Replacing the long-range repulsion in an 11-dot piece of the triangular lattice by a short-range lower bound

The dots, with one orbital each, lie on a triangular grid:

   1   2   3
 4   5   6   7   8
       9      10
        11

The 17 nearest-neighbour bonds are 1–2–3, 4–5–6–7–8, 1–4, 1–5, 2–5, 2–6, 3–6, 3–7, 5–9, 6–9, 7–10, 8–10 and 9–11. The Hamiltonian is H = −t Σ hᵢⱼ + U Σ nᵢ↑nᵢ↓ + Σ Vᵢⱼnᵢnⱼ, where hᵢⱼ = Σσ (c†ᵢσ cⱼσ + h.c.) hops along a bond. Here t = 1 and U = 8, so energies are in units of t. The last sum has each pair of dots once. At r spacings apart, Vᵢⱼ is 2/r rounded to 0.01.

E₀ is the lowest energy of this finite extended Hubbard model with four electrons. How much of the repulsion can a short-range model keep, while staying below it as an operator?

Bounds are rounded outwards (lower ones down, upper ones up), and the uniform repulsion W is rounded down. Errors come from the printed numbers.

Up to one-body terms the repulsion is ½Σᵢⱼ Vᵢⱼnᵢnⱼ, with Vᵢᵢ = U. Some of its rows are:
dot 1: 8.00, 2.00, 1.00, 2.00, 2.00, 1.15, 0.76, 0.55, 1.00, 0.58, 0.67
dot 2: 2.00, 8.00, 2.00, 1.15, 2.00, 2.00, 1.15, 0.76, 1.15, 0.76, 0.76
dot 3: 1.00, 2.00, 8.00, 0.76, 1.15, 2.00, 2.00, 1.15, 1.00, 1.00, 0.76
dot 4: 2.00, 1.15, 0.76, 8.00, 2.00, 1.00, 0.67, 0.50, 1.15, 0.55, 0.76
dot 5: 2.00, 2.00, 1.15, 2.00, 8.00, 2.00, 1.00, 0.67, 2.00, 0.76, 1.00
dot 6: 1.15, 2.00, 2.00, 1.00, 2.00, 8.00, 2.00, 1.00, 2.00, 1.15, 1.15

Put xᵢ = nᵢ − ρᵢ, with ρ = (0.38, 0.3, 0.35, 0.39, 0.4, 0.33, 0.45, 0.5, 0.28, 0.45, 0.17) rounded from the density of H's numerical ground state and adjusted so that Σxᵢ = 0; all eigenvalues below are on such neutral vectors. If V − W is positive semidefinite on them, dropping ½x·(V − W)x can only lower the energy. This is Onsager's argument, and it leaves the repulsion W and a one-body potential. The simpler model's ground state, tried in the full H, also gives an upper bound. A uniform on-site W can be as large as V's least eigenvalue, 5.232, whose charge pattern is (0.25, −0.53, 0.27, −0.17, 0.20, 0.41, −0.45, 0.11, −0.32, 0.10, 0.13). With W = 5.23, the dropped term's mean in H's numerical ground state is spread over V's eigenvectors as follows.

eigenvalue v | ⟨x²⟩ along it | ½(v − 5.23)⟨x²⟩
5.232 | 0.3250 | 0.0003
5.381 | 0.3394 | 0.026
5.514 | 0.2988 | 0.042
5.734 | 0.3527 | 0.089
5.988 | 0.3927 | 0.149
6.321 | 0.2836 | 0.155
6.585 | 0.2466 | 0.167
7.968 | 0.1791 | 0.245
8.480 | 0.1552 | 0.252
10.354 | 0.0882 | 0.226

A small semidefinite program then chooses, for each of two ranges, a W that is positive semidefinite on neutral vectors and makes that mean nearly least, and V − W ⪰ 0 is checked exactly after rounding. The table has each entry where some W isn't 0.

dot or pair | V | W on-site | W up to one bond
1 | 8.00 | 5.76 | 6.78
2 | 8.00 | 4.53 | 6.57
3 | 8.00 | 5.65 | 6.20
4 | 8.00 | 5.61 | 6.59
5 | 8.00 | 5.36 | 6.40
6 | 8.00 | 5.25 | 6.40
7 | 8.00 | 5.23 | 6.42
8 | 8.00 | 5.94 | 7.02
9 | 8.00 | 5.15 | 6.58
10 | 8.00 | 5.76 | 6.78
11 | 8.00 | 5.91 | 6.60
1–2 | 2.00 | 0 | 0.77
1–4 | 2.00 | 0 | 0.81
1–5 | 2.00 | 0 | 0.67
2–3 | 2.00 | 0 | 0.64
2–5 | 2.00 | 0 | 0.60
2–6 | 2.00 | 0 | 0.61
3–6 | 2.00 | 0 | 0.51
3–7 | 2.00 | 0 | 0.47
4–5 | 2.00 | 0 | 0.64
5–6 | 2.00 | 0 | 0.63
5–9 | 2.00 | 0 | 0.67
6–7 | 2.00 | 0 | 0.59
6–9 | 2.00 | 0 | 0.71
7–8 | 2.00 | 0 | 0.89
7–10 | 2.00 | 0 | 0.84
8–10 | 2.00 | 0 | 1.05
9–11 | 2.00 | 0 | 0.78

Each interacting model's energy is certified by Cholesky factorization in every spin sector, in about 0.9 s. The best determinant found, with Sᶻ = 1, gives −2.566, which is 0.473 above the last row's upper bound. Errors are measured from that bound, as shares of this correlation energy.

W | largest eigenvalue of V − W | dropped term's mean in H's state | Σ⟨nᵢ↑nᵢ↓⟩ in the simpler model | E₀ ≥ | E₀ ≤ | lower bound's error
none (Hartree) | 10.35 | 8.311 | 0.87 | −13.673 | 4.259 | 2248%
uniform on-site | 5.12 | 1.351 | 0.08 | −4.652 | −2.835 | 341%
on-site | 4.80 | 1.038 | 0.08 | −4.257 | −2.857 | 258%
up to one bond | 1.96 | 0.299 | 0.06 | −3.362 | −2.971 | 68%
all of V | 0.00 | 0.000 | 0.10 | −3.040 | −3.039 | –

Cutting V off in the fluctuations x, while keeping the one-body potential, isn't safe. Taking U alone or U and the bonds' Vᵢⱼ as W leaves least eigenvalues of −2.77 and −2.86 in V − W, and gives energies of about −0.798 and −2.796, both above E₀. The uniform model's lowest state is a triplet, while the full model's is a singlet.